Bottom of the lowest band, from local energies, in a monoclinic lattice with space group P2

A particle in the infinite continuum has H = −∇² + V, where

V = −0.1 C₁ − 0.1 C₂ − 0.1 C₃ − 0.05 C₄
C₁ = cos x
C₂ = cos y
C₃ = cos z
C₄ = cos x sin y

The coordinates are the phases bᵢ·r of the cell's reciprocal basis, so ∇² = ∂x² + 0.5∂x∂z + 1.25∂y² + 1.5∂z², with energies in units of ħ²b₁²/2m. Reciprocal vectors G = (h, j, l) have integer entries, and |G|² = h² + 0.5hl + 1.25j² + 1.5l². Bound the least energy E₀, which is measured from V's mean.

Bounds are rounded outwards (lower ones down, upper ones up). Percentages come from the printed numbers.

Term by term V ≥ −(0.1×1 + 0.1×1 + 0.1×1 + 0.05×1) = −0.35, and subdividing the cell proves V ≥ v = −0.312. To improve on E₀ ≥ −0.312, write H = (∇ + ∇S)†·(∇ + ∇S) + ε, with S real and periodic. Here ε = V + ∇²S − |∇S|² is the local energy of exp(−S). The first term is nonnegative and annihilates exp(−S), so min ε ≤ E₀ ≤ max ε (Barta).

Build S from C₁, C₂, C₃ and C₄. Each symmetrized wave C below has −∇²C = tC, so its coefficient in ∇Cᵢ·∇Cⱼ is that in CᵢCⱼ times (tᵢ + tⱼ − t)/2.

wave | t | size at most
C₁ | 1 | 1
C₂ | 1.25 | 1
C₃ | 1.5 | 1
C₄ | 2.25 | 1
C₅ = sin y | 1.25 | 1
C₆ = cos(x − z) | 2 | 1
C₇ = cos x cos y | 2.25 | 1
C₈ = cos y cos z | 2.75 | 1
C₉ = cos(x + z) | 3 | 1
C₁₀ = cos(x − z) sin y | 3.25 | 1
C₁₁ = cos 2x | 4 | 1
C₁₂ = cos(x + z) sin y | 4.25 | 1
C₁₃ = cos 2y | 5 | 1
C₁₄ = cos 2x sin y | 5.25 | 1
C₁₅ = cos x sin 2y | 6 | 1
C₁₆ = cos 2z | 6 | 1
C₁₇ = cos 2x cos 2y | 9 | 1

C₁² = 1/2 + (1/2) C₁₁, so |∇C₁|² = 1/2 − (1/2) C₁₁
C₁C₂ = C₇, so ∇C₁·∇C₂ = 0
C₁C₃ = (1/2) C₆ + (1/2) C₉, so ∇C₁·∇C₃ = (1/8) C₆ − (1/8) C₉
C₁C₄ = (1/2) C₅ + (1/2) C₁₄, so ∇C₁·∇C₄ = (1/2) C₅ − (1/2) C₁₄
C₂² = 1/2 + (1/2) C₁₃, so |∇C₂|² = 5/8 − (5/8) C₁₃
C₂C₃ = C₈, so ∇C₂·∇C₃ = 0
C₂C₄ = (1/2) C₁₅, so ∇C₂·∇C₄ = −(5/8) C₁₅
C₃² = 1/2 + (1/2) C₁₆, so |∇C₃|² = 3/4 − (3/4) C₁₆
C₃C₄ = (1/2) C₁₀ + (1/2) C₁₂, so ∇C₃·∇C₄ = (1/8) C₁₀ − (1/8) C₁₂
C₄² = 1/4 + (1/4) C₁₁ − (1/4) C₁₃ − (1/4) C₁₇, so |∇C₄|² = 9/16 + (1/16) C₁₁ + (1/16) C₁₃ + (9/16) C₁₇

For S = s₁C₁ + s₂C₂ + s₃C₃ + s₄C₄, ε has mean −0.5 s₁² − 0.625 s₂² − 0.75 s₃² − 0.5625 s₄², and its terms include C₁ times −0.1 − s₁, C₂ times −0.1 − 1.25 s₂, C₃ times −0.1 − 1.5 s₃ and C₄ times −0.05 − 2.25 s₄.

The coefficients −0.1, −0.08, −1/15 and −1/45 would make ∇²S cancel V. Tuned for a term-by-term estimate, S = −0.1 C₁ − 0.08 C₂ − 0.067 C₃ − 0.022 C₄ gives
ε = −0.012639 + 0.0005 C₃ − 0.0005 C₄ − 0.0022 C₅ − 0.001675 C₆ + 0.001675 C₉ − 0.0003685 C₁₀ + 0.00496975 C₁₁ + 0.0003685 C₁₂ + 0.00396975 C₁₃ + 0.0022 C₁₄ + 0.0022 C₁₅ + 0.00336675 C₁₆ − 0.00027225 C₁₇.
The waves add up to at most 0.02427 in size, so E₀ ≥ −0.0370.

Tuned for the true minimum, S = −0.089 C₁ − 0.077 C₂ − 0.065 C₃ − 0.024 C₄ gives
ε = −0.011158875 − 0.011 C₁ − 0.00375 C₂ − 0.0025 C₃ + 0.004 C₄ − 0.002136 C₅ − 0.00144625 C₆ + 0.00144625 C₉ − 0.00039 C₁₀ + 0.0039245 C₁₁ + 0.00039 C₁₂ + 0.003669625 C₁₃ + 0.002136 C₁₄ + 0.00231 C₁₅ + 0.00316875 C₁₆ − 0.000324 C₁₇.
At (π/2, π/2, π/2), ε ≈ −0.0302, and subdivision proves −0.0315 ≤ ε ≤ 0.017 everywhere.

Since min ε is concave in S, it can be maximized numerically, and then proved by subdivision. The listed waves join S in order of their terms' sizes in the last ε above. The shortfall is measured from the upper end of −0.0125759 ≤ E₀ ≤ −0.0125758, which Ritz's method and a Schur complement give in 509 fully symmetric functions (the ground state is positive, so it has that symmetry).

waves in S | rounded coefficients of C₁, C₂, C₃, C₄ | E₀ ≥ | relative shortfall | time
C₁, C₂, C₃ and C₄ | −0.090, −0.077, −0.065, −0.024 | −0.0315 | 150% | 0.1 s
+ C₁₁, C₁₃ | −0.099, −0.079, −0.065, −0.022 | −0.0217 | 73% | 0.1 s
+ C₅, C₁₅, C₁₆ | −0.099, −0.080, −0.067, −0.022 | −0.0164 | 30% | 0.1 s
+ C₆, C₇, C₈, C₉, C₁₀, C₁₂, C₁₄, C₁₇ | −0.100, −0.080, −0.067, −0.022 | −0.01330 | 5.8% | 0.3 s
+ 17 more from the previous row's ε | −0.100, −0.080, −0.067, −0.022 | −0.01280 | 1.8% | 1.0 s

Second-order perturbation theory gives −0.1²×(1/2)/1 − 0.1²×(1/2)/1.25 − 0.1²×(1/2)/1.5 − 0.05²×(1/4)/2.25 ≈ −0.012611, which is provably too low, by about 0.28% of |E₀|.

Scale V by λ, and compare the first row's bound and relative shortfall with those of the Schur complement on the 8 functions of least t, which lowers λV among the rest to a floor proved afresh for each λ. Barta's bounds use the unrounded coefficients.

λ | E₀ at most | floor of λV | rounded coefficients in S | Barta | Schur
0.25 | −0.0007880560 | −0.078 | −0.024, −0.020, −0.017, −0.0058 | −0.002082 (164%) | −0.0007880601 (0.00052%)
1 | −0.0125758 | −0.312 | −0.090, −0.077, −0.065, −0.024 | −0.0315 (150%) | −0.0125802 (0.035%)
4 | −0.1934 | −1.25 | −0.26, −0.25, −0.22, −0.089 | −0.368 (90%) | −0.1981 (2.4%)
16 | −2.18 | −4.99 | −0.60, −0.60, −0.56, −0.25 | −2.74 (26%) | −3.30 (51%)

Barta's bound is the higher only at λ = 16.